The Hartree–Fock weight in SiF₂, from energy moments

SiF₂ lies in the yz plane, with z pointing from Si along the bisector of its two equal bonds. It has Si–F = 1.63 Å and ∠FSiF = 100°. Ĥ is the Coulomb Hamiltonian of 16 electrons (16 more are frozen) in 11 orbitals: 3b₂² 6a₁² 4b₂² 7a₁² 2b₁² 1a₂² 5b₂² 8a₁² of Hartree–Fock (RHF) in cc-pVDZ, and the 3 virtual combinations closest to the STO-3G space. Its rounded integrals define a finite-basis problem, not the continuum one. Energies are in mEh, with totals counted from E(RHF) = −487.895 Eh. The Fock levels are 3b₂ −1584 (93% on F), 6a₁ −784 (76% on F), 4b₂ −706 (89% on F), 7a₁ −686 (94% on F), 2b₁ −673 (90% on F), 1a₂ −644 (100% on F), 5b₂ −631 (100% on F), 8a₁ −412 (83% on Si), 3b₁ 132 (91% on Si), 6b₂ 365 (82% on Si) and 9a₁ 417 (76% on Si). Percentages are uncertified weights of orbitals on sets of like atoms and, below, of vectors in excitations i → a of the RHF determinant (only the largest are listed).

ψ is the lowest of 2351 ¹A₁ states (in C₂v), with energy E₀. Bound w = |⟨Φ|ψ⟩|², for the RHF determinant Φ, from its Lanczos coefficients a_k (diagonal) and b_k, which encode its energy moments, and a sharp floor under the second level. Bounds are rounded outwards. Widths are taken from the printed bounds; other table entries, intermediate steps and diagnostics use unrounded values.

As exceptions, (V/D)², the share of the variance and the share of the slack come from the printed numbers.

The second ¹A₁ level (77% 2b₁ → 3b₁), rounded down, is β = 410. A verified Cholesky factorization of Ĥ − β plus a rank-one term proves that only ψ lies below it (this step needs the whole matrix, and is not timed below). So w is Φ's whole weight below 410. These are the heaviest excitations in ψ, each with the norm V and mean energy D of its part of ĤΦ, and the first-order weight (V/D)² (all uncertified):
excitation | coupling V | energy D | (V/D)² | weight in ψ
8a₁² → 3b₁² | 67 | 541 | 0.015 | 0.011
8a₁² → 6b₂² | 68 | 988 | 0.0047 | 0.0036
6a₁ 8a₁ → 3b₁² | 45 | 895 | 0.0025 | 0.0025
2b₁ → 3b₁ | 0 | – | 0 | 0.0017
4b₂ 2b₁ → 3b₁ 6b₂ | 62 | 1553 | 0.0016 | 0.0015

Their V² make up 22% of the variance, b₁² = 262.24². With a₁ = 0, Cantelli's inequality gives w ≥ 410²/(410² + 262.24²) ≈ 0.709. Next, a₂ = 1821.82, so the Ritz values are 910.91 ∓ √(910.91² + 262.24²) = −37.00 and 1858.82. As E₀ is below the first, averaging (Ĥ − 1858.82)² in Φ gives w ≤ (262.24² + 1858.82²)/1895.82² ≈ 0.981 (Gauss). For the other side, the pivots of the Lanczos matrix minus β start from d₁ = −410, with d₂ = 1821.82 − 410 + 262.24²/410 = 1579.6. Closing the chain with a* = β + b₂²/d₂ = 410 + 928.27²/1579.6 = 955.5 makes β an eigenvalue, with the levels −65.9, 410 and 2433.2 (Gauss–Radau) and the lowest eigenvector (1, −0.2512, 0.2283). No spectrum with these moments has less weight below β (Chebyshev–Markov–Stieltjes), so w ≥ 1/(1 + 0.2512² + 0.2283²) ≈ 0.896.

Repeating this for 10 steps (29 ms to find a_k and b_k), the lowest levels also enclose E₀ (Lehmann, Ritz). The last column uses the uncertified w = 0.95874:
k | a_k | b_k | d_k | a* | E₀ ≥ | E₀ ≤ | w ≥ | w ≤ | width/(1 − w)
1 | 0 | 262 | −410 | 242 | −167.8 | 0 | 0.709 | 1 | 7.1
2 | 1822 | 928 | 1580 | 956 | −65.9 | −36.9 | 0.896 | 0.981 | 2.1
3 | 3073 | 1751 | 2118 | 1858 | −52.6 | −43.2 | 0.936 | 0.972 | 0.87
4 | 4470 | 2498 | 2612 | 2799 | −49.4 | −45.4 | 0.948 | 0.967 | 0.46
5 | 5769 | 2986 | 2970 | 3412 | −48.3 | −46.4 | 0.9534 | 0.9631 | 0.24
6 | 6800 | 3141 | 3387 | 3322 | −47.74 | −46.89 | 0.9559 | 0.9611 | 0.13
7 | 6750 | 2466 | 3428 | 2184 | −47.44 | −47.11 | 0.9577 | 0.9600 | 0.056
8 | 4422 | 2810 | 2238 | 3938 | −47.37 | −47.21 | 0.9582 | 0.9595 | 0.032
9 | 7051 | 3014 | 3113 | 3328 | −47.332 | −47.261 | 0.95849 | 0.95909 | 0.015
10 | 6011 | 2672 | 2683 | 3071 | −47.316 | −47.285 | 0.95861 | 0.95891 | 0.0073

At k = 3, 63% of the slack is in the lower bound, whose spectrum puts 0.048 at 410. The true second level has 0.0021, and the heaviest excited levels have 0.0057 at 473 (47% 8a₁ → 9a₁), 0.0031 at 523 (47% 8a₁² → 3b₁²) and 0.0065 at 774 (51% 6a₁ → 9a₁), uncertified. Lowering β to 181 or 44 would leave w ≥ 0.860 or 0.547. Knowing E₀ = −47.30 would give Eckart's w ≥ 410/457.30 ≈ 0.896, and Gordon's w ≤ 1/(1 + (47.30/262.24)²) ≈ 0.969, and then [0.948, 0.963] at k = 2, [0.9554, 0.9603] at k = 3 and [0.9573, 0.9595] at k = 4.

Varying Si–F, with new orbitals each time:
Si–F | b₁ | a₂ | b₂ | β | w ≥ (Cantelli) | w at k = 2 | w later | heaviest excitation
1.40 Å | 265 | 2197 | 1023 | 551 | 0.812 | [0.939, 0.987] | [0.9684, 0.9733] at k = 5 | 0.97% 8a₁² → 3b₁²
1.63 Å | 262 | 1822 | 928 | 410 | 0.709 | [0.896, 0.981] | [0.9577, 0.9600] at k = 7 | 1.1% 8a₁² → 3b₁²
1.90 Å | 254 | 1438 | 815 | 272 | 0.534 | [0.808, 0.972] | [0.9388, 0.9433] at k = 7 | 0.94% 8a₁² → 3b₁²
2.20 Å | 243 | 1139 | 692 | 160 | 0.302 | [0.658, 0.960] | [0.9149, 0.9191] at k = 9 | 0.83% 6a₁ 8a₁ → 3b₁²

So w falls at each step from 1.40 Å to 2.20 Å.